A lower bound worked in full for H₂BPH⁻ with B–H2 at 1.5 Å, (4e, 4o)

The model geometry is planar Cs, with these bond lengths in Å: B–P 1.82; B–H1 1.23; B–H2 1.22; P–H3 1.44. Angles: H1–B–P 119°, H2–B–P 125°, H3–P–B 99°. Dihedral: H1–B–P–H3 180°. From there B–H2 is set to 1.5 Å, the pieces moving rigidly. H is the Coulomb Hamiltonian of 4 electrons in the 4 natural orbitals of a ¹A′ CASSCF/cc-pVDZ solution, with 10 inner orbitals (9 a′, 1 a″) kept full.

Orbitals (Cs labels; main atomic weights):
1 (a′): σ(B–H2); H2 1s 57%, B 2p 32%
2 (a″): π(B–P); P 3p 69%, B 2p 30%
3 (a″): π*(B–P); B 2p 65%, P 3p 30%
4 (a′): σ*(B–H2); H2 1s 43%, B 2p 34%

With E_pq = Σ_σ a†_pσ a_qσ, and leaving out the constant energy of the nuclei and inner orbitals, H = Σ h_pq E_pq + ½ Σ (pq|rs)(E_pq E_rs − δ_qr E_ps). The integrals below, rounded to whole millihartrees (mEh), define this finite model, whose lower bounds say nothing about the continuum. Those not related to them by permutation symmetry are zero.
h₁₁ = −1253, h₂₂ = −885, h₃₃ = −748, h₄₄ = −769, h₁₄ = 32, h₂₃ = −90
(11|11) = 545, (22|22) = 347, (33|33) = 347, (44|44) = 566, (11|22) = 232, (11|33) = 280, (11|44) = 533, (22|33) = 325, (22|44) = 249, (33|44) = 305
(12|12) = 5, (13|13) = 13, (14|14) = 142, (23|23) = 84, (24|24) = 6, (34|34) = 16
(11|14) = 47, (11|23) = 66, (12|13) = 8, (12|24) = −5, (12|34) = −7, (13|24) = −7, (13|34) = −13, (14|22) = −43, (14|23) = −20, (14|33) = −59, (14|44) = 32, (22|23) = −26, (23|33) = 13, (23|44) = 75, (24|34) = 9

Enclose its lowest singlet energy E by a trial state and a certificate short enough to check.

Energy bounds are rounded outwards (lower ones down, upper ones up), and floors on eigenvalues and the certificate's constant are rounded down. Gaps come from the printed energies.

The determinant Φ with occupations |2200⟩ has E₀ = 2h₁₁ + 2h₂₂ + (11|11) + (22|22) + 4(11|22) − 2(12|12) = −2466. These orthogonal functions have its spin:
E₄₁²Φ/2, with coupling to Φ (14|14) = 142, lies −2h₁₁ + 2h₄₄ − (11|11) + (44|44) − 4(11|22) + 4(22|44) + 2(12|12) − 2(24|24) = 1055 above it
E₃₂²Φ/2, with coupling to Φ (23|23) = 84, lies −2h₂₂ + 2h₃₃ − (22|22) + (33|33) − 4(11|22) + 4(11|33) + 2(12|12) − 2(13|13) = 450 above it
E₃₁²E₄₂²Φ/4, with coupling to Φ 0
E₃₂E₄₁Φ, with squared norm 4 and coupling to Φ −2(13|24) + 4(14|23) = −66
On Φ and these, H − E₀ has the lower triangle [0; 142, 1055; 84, 0, 450; 0, 84, 142, 1533; −66, −66, −66, −66, 3764]. The coefficients 1, −0.13, −0.18, 0.02, 0.01 give E ≤ −2466 − 36.1573/1.0501 ≤ −2500.43. Full CI, which is numerically exact, gives E ≤ −2501.066, so the correlation energy E₀ − E is 35.066 mEh.

On 4 electrons, H is a sum over pairs of K = (h + h′)/3 + v, where h and h′ act on the pair's two electrons and v is their repulsion. A singlet has on average 3 singlet and 3 triplet pairs. Each costs at least K's lowest eigenvalue for its spin (the D condition). The normalized pair 11 has 2×(−1253)/3 + 545 = −290.3, and 12 has (−1253 − 885)/3 + 232 ± 5. Here are K's blocks, as rounded lower triangles, each with a floor on its eigenvalues that was proved by exact elimination.
Singlet 11, 14, 22, 23, 33, 44: [−290.3; 81.6, 1.0; 5.0, −7.1, −243.0; 11.3, −14.0, −79.2, −135.3; 13.0, −18.4, 84.0, −24.0, −151.7; 142.0, 60.3, 6.0, 12.7, 16.0, 53.3] ≥ −352.1
Singlet 12, 13, 24, 34: [−475.7; 44.0, −374.0; −37.3, −27.0, −296.3; −27.0, −61.3, 54.0, −184.7] ≥ −495.6
Triplet 12, 13, 24, 34: [−485.7; 28.0, −400.0; 27.3, 13.0, −308.3; 13.0, 35.3, 36.0, −216.7] ≥ −496.8
Triplet 14: −283.0
Triplet 23: at least −303.4
So E ≥ −3×495.6 − 3×496.8 = −2977.2, a gap of 1358% of the correlation energy.

Holes give the Q condition. The full shell has the Fock elements F₁₁ = −1253 + 545 + 2×232 − 5 + 2×280 − 13 + 2×533 − 142 = 1222, F₂₂ = −885 + 347 + 2×232 − 5 + 2×325 − 84 + 2×249 − 6 = 979, F₃₃ = −748 + 347 + 2×280 − 13 + 2×325 − 84 + 2×305 − 16 = 1306, F₄₄ = −769 + 566 + 2×533 − 142 + 2×249 − 6 + 2×305 − 16 = 1807, F₁₄ = −75 and F₂₃ = 162, and the energy tr(h + F) = 1659. Its 4 holes have −F for h and the same repulsion, and form 3 singlet and 3 triplet pairs.
Singlet 11, 14, 22, 23, 33, 44: [−269.7; 101.8, −334.7; 5.0, −7.1, −305.7; 11.3, −14.0, −113.1, −352.7; 13.0, −18.4, 84.0, −58.0, −523.7; 142.0, 80.6, 6.0, 12.7, 16.0, −638.7] ≥ −694.8
Singlet 12, 13, 24, 34: [−496.7; 20.0, −549.7; −23.0, −27.0, −673.7; −27.0, −47.0, 30.0, −716.7] ≥ −738.3
Triplet 12, 13, 24, 34: [−506.7; 4.0, −575.7; 13.0, 13.0, −685.7; 13.0, 21.0, 12.0, −748.7] ≥ −753.3
Triplet 14: at least −618.7
Triplet 23: at least −520.7
So E ≥ 1659 − 3×738.3 − 3×753.3 = −2815.8, a gap of 898%.

Subtracting squares first does better. Let γ_pq = ⟨E_pq⟩ and Γ_pq,rs = Σ_στ ⟨a†_pσ a†_qτ a_sτ a_rσ⟩ = Γ_qp,sr = Γ_rs,pq in a real state, so that ⟨H⟩ = Σ h_pq γ_pq + ½ Σ (pr|qs) Γ_pq,rs. ‖B‖² is ⟨B†B⟩ summed over any spin components, P†_pq = a†_p↑a†_q↓ + a†_q↑a†_p↓ (one term if p = q), and σ_pq = a†_p σ a_q with Pauli's matrices.
s₁ = ‖P†₁₁ + 0.14P†₄₄ + 0.13P†₂₂ + 0.07P†₃₃‖² = 1.0414 − γ₁₁ − 0.0169γ₂₂ − 0.0049γ₃₃ − 0.0196γ₄₄ + 0.5Γ₁₁,₁₁ + 0.00845Γ₂₂,₂₂ + 0.00245Γ₃₃,₃₃ + 0.0098Γ₄₄,₄₄ + 0.13Γ₁₁,₂₂ + 0.07Γ₁₁,₃₃ + 0.14Γ₁₁,₄₄ + 0.0091Γ₂₂,₃₃ + 0.0182Γ₂₂,₄₄ + 0.0098Γ₃₃,₄₄
s₂ = ‖P†₂₂ − 0.45P†₂₃ + 0.17P†₃₃‖² = 1.4339 − 1.2025γ₂₂ − 0.2314γ₃₃ + 1.053γ₂₃ + 0.5Γ₂₂,₂₂ + 0.2025Γ₂₃,₂₃ + 0.2025Γ₂₃,₃₂ + 0.01445Γ₃₃,₃₃ − 0.9Γ₂₂,₂₃ + 0.17Γ₂₂,₃₃ − 0.153Γ₂₃,₃₃
s₃ = ‖P†₁₄ + 0.77P†₁₁ + 0.1P†₄₄‖² = 2.6029 − 1.5929γ₁₁ − 1.01γ₄₄ − 1.74γ₁₄ + 0.29645Γ₁₁,₁₁ + Γ₁₄,₁₄ + Γ₁₄,₄₁ + 0.005Γ₄₄,₄₄ + 1.54Γ₁₁,₁₄ + 0.077Γ₁₁,₄₄ + 0.2Γ₁₄,₄₄
s₄ = ‖P†₂₂ + 0.17P†₃₃ − 0.14P†₁₁ + 0.01P†₄₄‖² = 1.0486 − 0.0196γ₁₁ − γ₂₂ − 0.0289γ₃₃ − 0.0001γ₄₄ + 0.0098Γ₁₁,₁₁ + 0.5Γ₂₂,₂₂ + 0.01445Γ₃₃,₃₃ + 0.00005Γ₄₄,₄₄ − 0.14Γ₁₁,₂₂ − 0.0238Γ₁₁,₃₃ − 0.0014Γ₁₁,₄₄ + 0.17Γ₂₂,₃₃ + 0.01Γ₂₂,₄₄ + 0.0017Γ₃₃,₄₄
s₅ = ‖E₁₄ + 0.13E₄₁ − 0.07E₃₃ − 0.06E₃₂‖² = 0.0169γ₁₁ + 0.0036γ₂₂ + 0.0049γ₃₃ + γ₄₄ + 0.0084γ₂₃ + 1.0169Γ₁₄,₄₁ + 0.0036Γ₂₃,₃₂ + 0.0049Γ₃₃,₃₃ + 0.26Γ₁₁,₄₄ − 0.12Γ₁₂,₄₃ − 0.0156Γ₁₃,₄₂ − 0.1582Γ₁₃,₄₃ + 0.0084Γ₂₃,₃₃
s₆ = ‖E₁₃ + 0.73E₁₂ − 0.52E₄₃‖² = 0.5329γ₂₂ + 1.2704γ₃₃ + 1.46γ₂₃ + 0.5329Γ₁₂,₂₁ + Γ₁₃,₃₁ + 0.2704Γ₃₄,₄₃ + 1.46Γ₁₂,₃₁ − 0.7592Γ₁₃,₂₄ − 1.04Γ₁₃,₃₄
s₇ = ‖σ₂₂ + 0.5σ₁₄‖² = 3γ₂₂ + 0.75γ₄₄ − 0.5Γ₁₄,₁₄ − 0.25Γ₁₄,₄₁ − 3Γ₂₂,₂₂ − 2Γ₁₂,₂₄ − Γ₁₂,₄₂
s₈ = ‖σ₁₄ − 0.13σ₄₁ + 0.04σ₃₂‖² = 0.0507γ₁₁ + 0.0048γ₂₂ + 3γ₄₄ − 2.0338Γ₁₄,₁₄ − 1.0169Γ₁₄,₄₁ − 0.0032Γ₂₃,₂₃ − 0.0016Γ₂₃,₃₂ + 0.78Γ₁₁,₄₄ − 0.16Γ₁₂,₃₄ − 0.08Γ₁₂,₄₃ + 0.0208Γ₁₃,₂₄ + 0.0104Γ₁₃,₄₂
s₉ = ‖E₂₃ − 0.79E₁₄ + 0.23E₃₂ − 0.17E₄₁‖² = 0.0289γ₁₁ + 0.0529γ₂₂ + γ₃₃ + 0.6241γ₄₄ + 0.653Γ₁₄,₄₁ + 1.0529Γ₂₃,₃₂ + 0.2686Γ₁₁,₄₄ − 0.7034Γ₁₂,₄₃ − 1.6582Γ₁₃,₄₂ + 0.46Γ₂₂,₃₃
s₁₀ = ‖P†₂₃ + 0.47P†₁₁‖² = 2.2209 − 0.2209γ₁₁ − γ₂₂ − γ₃₃ + 0.11045Γ₁₁,₁₁ + Γ₂₃,₂₃ + Γ₂₃,₃₂ + 0.94Γ₁₁,₂₃

In ⟨H⟩ − 112s₁ − 186.2s₂ − 101s₃ − 78s₄ − 149s₅ − 10s₆ − 3.9s₇ − 59.7s₈ − 18s₉ − 16.6s₁₀, these coefficients change:
constant: −1.0414×112 − 1.4339×186.2 − 2.6029×101 − 1.0486×78 − 2.2209×16.6 ≥ −765.18
γ₁₁: −1253 + 112 + 1.5929×101 + 0.0196×78 − 0.0169×149 − 0.0507×59.7 − 0.0289×18 + 0.2209×16.6 ≈ −980.99
γ₂₂: −885 + 0.0169×112 + 1.2025×186.2 + 78 − 0.0036×149 − 0.5329×10 − 3×3.9 − 0.0048×59.7 − 0.0529×18 + 16.6 ≈ −583.41
γ₃₃: −748 + 0.0049×112 + 0.2314×186.2 + 0.0289×78 − 0.0049×149 − 1.2704×10 − 18 + 16.6 ≈ −716.94
γ₄₄: −769 + 0.0196×112 + 1.01×101 + 0.0001×78 − 149 − 0.75×3.9 − 3×59.7 − 0.6241×18 ≈ −1007.05
γ₁₄: 64 + 1.74×101 = 239.74
γ₂₃: −180 − 1.053×186.2 − 0.0084×149 − 1.46×10 ≈ −391.92
Γ₁₁,₁₁: 272.5 − 0.5×112 − 0.29645×101 − 0.0098×78 − 0.11045×16.6 ≈ 183.96
Γ₁₂,₂₁: 5 − 0.5329×10 ≈ −0.33
Γ₁₃,₃₁: 13 − 10 = 3
Γ₁₄,₁₄: 533 − 101 + 0.5×3.9 + 2.0338×59.7 ≈ 555.37
Γ₁₄,₄₁: 142 − 101 − 1.0169×149 + 0.25×3.9 + 1.0169×59.7 − 0.653×18 ≈ −60.59
Γ₂₂,₂₂: 173.5 − 0.00845×112 − 0.5×186.2 − 0.5×78 + 3×3.9 ≈ 52.15
Γ₂₃,₂₃: 325 − 0.2025×186.2 + 0.0032×59.7 − 16.6 ≈ 270.89
Γ₂₃,₃₂: 84 − 0.2025×186.2 − 0.0036×149 + 0.0016×59.7 − 1.0529×18 − 16.6 ≈ 10.3
Γ₃₃,₃₃: 173.5 − 0.00245×112 − 0.01445×186.2 − 0.01445×78 − 0.0049×149 ≈ 168.68
Γ₃₄,₄₃: 16 − 0.2704×10 ≈ 13.3
Γ₄₄,₄₄: 283 − 0.0098×112 − 0.005×101 − 0.00005×78 ≈ 281.39
Γ₁₁,₁₄: 94 − 1.54×101 = −61.54
Γ₁₁,₂₂: 5 − 0.13×112 + 0.14×78 = 1.36
Γ₁₁,₂₃: 16 − 0.94×16.6 ≈ 0.4
Γ₁₁,₃₃: 13 − 0.07×112 + 0.0238×78 ≈ 7.02
Γ₁₁,₄₄: 142 − 0.14×112 − 0.077×101 + 0.0014×78 − 0.26×149 − 0.78×59.7 − 0.2686×18 ≈ 28.51
Γ₁₂,₂₄: −10 + 2×3.9 = −2.2
Γ₁₂,₃₁: 16 − 1.46×10 = 1.4
Γ₁₂,₃₄: −14 + 0.16×59.7 ≈ −4.45
Γ₁₂,₄₂: −86 + 3.9 = −82.1
Γ₁₂,₄₃: −40 + 0.12×149 + 0.08×59.7 + 0.7034×18 ≈ −4.68
Γ₁₃,₂₄: −14 + 0.7592×10 − 0.0208×59.7 ≈ −7.65
Γ₁₃,₃₄: −26 + 1.04×10 = −15.6
Γ₁₃,₄₂: −40 + 0.0156×149 − 0.0104×59.7 + 1.6582×18 ≈ −8.45
Γ₁₃,₄₃: −118 + 0.1582×149 ≈ −94.43
Γ₁₄,₄₄: 64 − 0.2×101 = 43.8
Γ₂₂,₂₃: −52 + 0.9×186.2 = 115.58
Γ₂₂,₃₃: 84 − 0.0091×112 − 0.17×186.2 − 0.17×78 − 0.46×18 ≈ 29.79
Γ₂₂,₄₄: 6 − 0.0182×112 − 0.01×78 ≈ 3.18
Γ₂₃,₃₃: 26 + 0.153×186.2 − 0.0084×149 ≈ 53.24
Γ₃₃,₄₄: 16 − 0.0098×112 − 0.0017×78 ≈ 14.77
Sharing each, unrounded, among its equal moments gives new integrals, and a new K.
Singlet 11, 14, 22, 23, 33, 44: [−286.07; 12.99, −167.90; 1.36, −7.07, −284.63; 0.28, −14.00, −10.65, −152.26; 7.02, −18.38, 29.79, −54.73, −140.61; 28.51, 87.48, 3.18, 12.73, 14.77, −108.58] ≥ −290.77
Singlet 12, 13, 24, 34: [−289.79; 1.38, −282.98; −2.19, −8.05, −275.15; −4.57, −15.06, 18.68, −256.37] ≥ −290.76
Triplet 12, 13, 24, 34: [−289.14; −0.02, −288.98; −0.01, 0.40, −287.15; 0.12, −0.54, 0.68, −282.96] ≥ −289.15
Triplet 14: at least −46.73
Triplet 23: at least −172.87
So E ≥ −765.18 − 3×290.77 − 3×289.15 = −2504.94, a gap of 11%, and with the short trial state −2504.94 ≤ E ≤ −2500.43.

What each square buys, with the weights optimized afresh each time:
square | E ≥ with those up to it | E ≥ with all but it
s₁ | −2742 | −2565.1
s₂ | −2656.6 | −2606.0
s₃ | −2558.2 | −2609.9
s₄ | −2534.3 | −2536.8
s₅ | −2523.9 | −2512.8
s₆ | −2521.7 | −2514.4
s₇ | −2518.3 | −2509.1
s₈ | −2513.0 | −2515.4
s₉ | −2507.1 | −2511.9
s₁₀ | −2504.3 | −2507.1

A semidefinite program over all squares of aa, a†a† and a†a (DQG) certifies −2502.162 (a gap of 3.1%, in 0.02 s). Adding T1 and T2′, the sums of two squares of cubic operators whose three-electron terms cancel, gives −2501.072 (a gap of 0.017%, in 0.04 s).